26 particles with the logarithmic repulsion −ln r in a periodic 2D cell

26 identical classical particles lie in a periodic cell of area 26, which is a square. They and their images interact by v(r) = −ln r, in a uniform neutralizing background. Enclose e₀, the least value of the energy per particle e.

Bounds, including those on the frustration, are rounded outwards (lower ones down, upper ones up). Gaps come from the printed bounds.

The edges are 5.099, 5.099, and the wave exp(2πik·x) with indices (n₁ n₂) has k² = q/26, where q = n₁² + n₂². Take Ewald's split v = s + w with s = ½E₁(πr²), and let a hat denote the Fourier transform. Then e = b + ½ Σ s(r) + ½ Σ m ŵ(k). The first sum is over a particle's partners and images, averaged over particles, and the second over k ≠ 0, with m = |Σ exp(2πik·x)|²/676. The constant is b = [−ŝ(0) − w(0)]/2 = −0.680486. Both sums are nonnegative, so e₀ ≥ −0.6805.

A Bravais lattice fits if its reciprocal basis has integer indices with determinant ±26. The best found are:
basis | q | first three r (partners) | ½ Σ s | ½ Σ m ŵ | e, at most
(3 4) (5 −2) | 25, 29 | 0.981 (2), 1.056 (2), 1.24 (2) | 0.01054 | 0.01320 | −0.65674
(1 5) (5 −1) | 26, 26 | 1 (4), 1.414 (4), 2 (4) | 0.01117 | 0.01405 | −0.65526
(4 −2) (1 6) | 20, 37 | 0.877 (2), 1.193 (2), 1.256 (2) | 0.01560 | 0.02047 | −0.6444
(4 2) (3 −5) | 20, 34 | 0.877 (2), 1.144 (2), 1.387 (2) | 0.0158 | 0.0207 | −0.6439
The best of 304 numerical descents is lower by 0.00040. A particle's nearest partners average 1.08 at 0.97–0.99, 0.31 at 1.00, 0.77 at 1.02–1.04, 2 at 1.05–1.09, 0.62 at 1.11–1.12 and 0.15 at 1.16, and its verified energy gives e₀ ≤ −0.65714.

Following Delsarte and Yudin, move a function g(x) = Σ g_k cos(2πk·x)/26 from the first sum to the second. Both stay nonnegative if g lies below s summed over images and g_k ≥ −ŵ(k), and the bound rises by [g₀ − g(0)]/2. Linear programs find g, and Taylor bounds on boxes prove the inequality. Gaps are relative to the 0.0233 between b and the upper bound. Unused waves have g_k = 0, so their ½ Σ m ŵ is dropped, which is listed for the best trial on the same scale. The relaxed (dual) optimum can give an unused wave an impossible m ≤ −0.002, and the first with k² < 5.5 is named.
q up to | waves | lower bound | gap | dropped | violated | seconds
8 | 24 | −0.6789 | 93% | 56% | m(3 0) = −0.52 | 0.09
17 | 56 | −0.6732 | 69% | 55% | m(3 3) = −0.54 | 0.1
29 | 96 | −0.66634 | 39% | 7.1% | m(6 2) = −0.28 | 0.2
58 | 184 | −0.66010 | 13% | under 0.1% | m(6 5) = −0.15 | 0.2
85 | 276 | −0.65975 | 11% | under 0.1% | m(10 2) = −0.090 | 0.4
130 | 420 | −0.65973 | 11% | under 0.1% | m(10 6) = −0.080 | 0.3
So −0.65973 ≤ e₀ ≤ −0.65714.

Some waves of the best certificate, with m averaged over those related by symmetry (uncertified; 0 means zero within the solvers' tolerance):
indices | number | q | k | ŵ | ŵ + g_k | m, relaxed | m, trial
(1 0) | 4 | 1 | 0.196 | 3.67 | 3.67 | 0 | 4×10⁻⁶
(1 1) | 4 | 2 | 0.277 | 1.62 | 1.62 | 0 | 2×10⁻⁶
(2 0) | 4 | 4 | 0.392 | 0.638 | 0.629 | 0 | 6×10⁻⁸
(3 1) | 8 | 10 | 0.620 | 0.124 | 0.107 | 0 | 0.00061
(3 2) | 8 | 13 | 0.707 | 0.0662 | 0.0501 | 0 | 8×10⁻⁶
(4 0) | 4 | 16 | 0.784 | 0.0374 | 0.0225 | 0 | 2×10⁻⁵
(4 1) | 8 | 17 | 0.809 | 0.0312 | 0.0174 | 0 | 0.0001
(3 3) | 4 | 18 | 0.832 | 0.0261 | 0.0126 | 0 | 0.0001
(4 2) | 8 | 20 | 0.877 | 0.0185 | 0.00666 | 0 | 0.0036
(4 3) | 8 | 25 | 0.981 | 0.00807 | 0.00028 | 0 | 0.091
(5 0) | 4 | 25 | 0.981 | 0.00807 | 0 | 0.028 | 0.17
(5 1) | 8 | 26 | 1.000 | 0.00688 | 0 | 0.12 | 0.031
(5 2) | 8 | 29 | 1.056 | 0.00429 | 0 | 0.28 | 0.25
(4 4) | 4 | 32 | 1.109 | 0.00271 | 0 | 0.36 | 0.069
(5 3) | 8 | 34 | 1.144 | 0.00200 | 0 | 0.064 | 0.084
(6 0) | 4 | 36 | 1.177 | 0.00148 | 0 | 0.087 | 0.0037
(6 1) | 8 | 37 | 1.193 | 0.00128 | 0 | 0.076 | 0.044
(6 2) | 8 | 40 | 1.240 | 0.000824 | 0.00067 | 0 | 0.089
(5 4) | 8 | 41 | 1.256 | 0.000712 | 0.00059 | 0 | 0.00055
(6 3) | 8 | 45 | 1.316 | 0.000400 | 0.0011 | 0 | 0.043
Over all waves, and from unrounded values, the trial's ½ Σ (ŵ + g_k) m is 50% of the gap, with 10% from (3 1), and its pairs' s − g is the rest.

The infinite triangular crystal has e = −0.660559. This cell provably frustrates it, by between 0.00082 and 0.0035 per particle.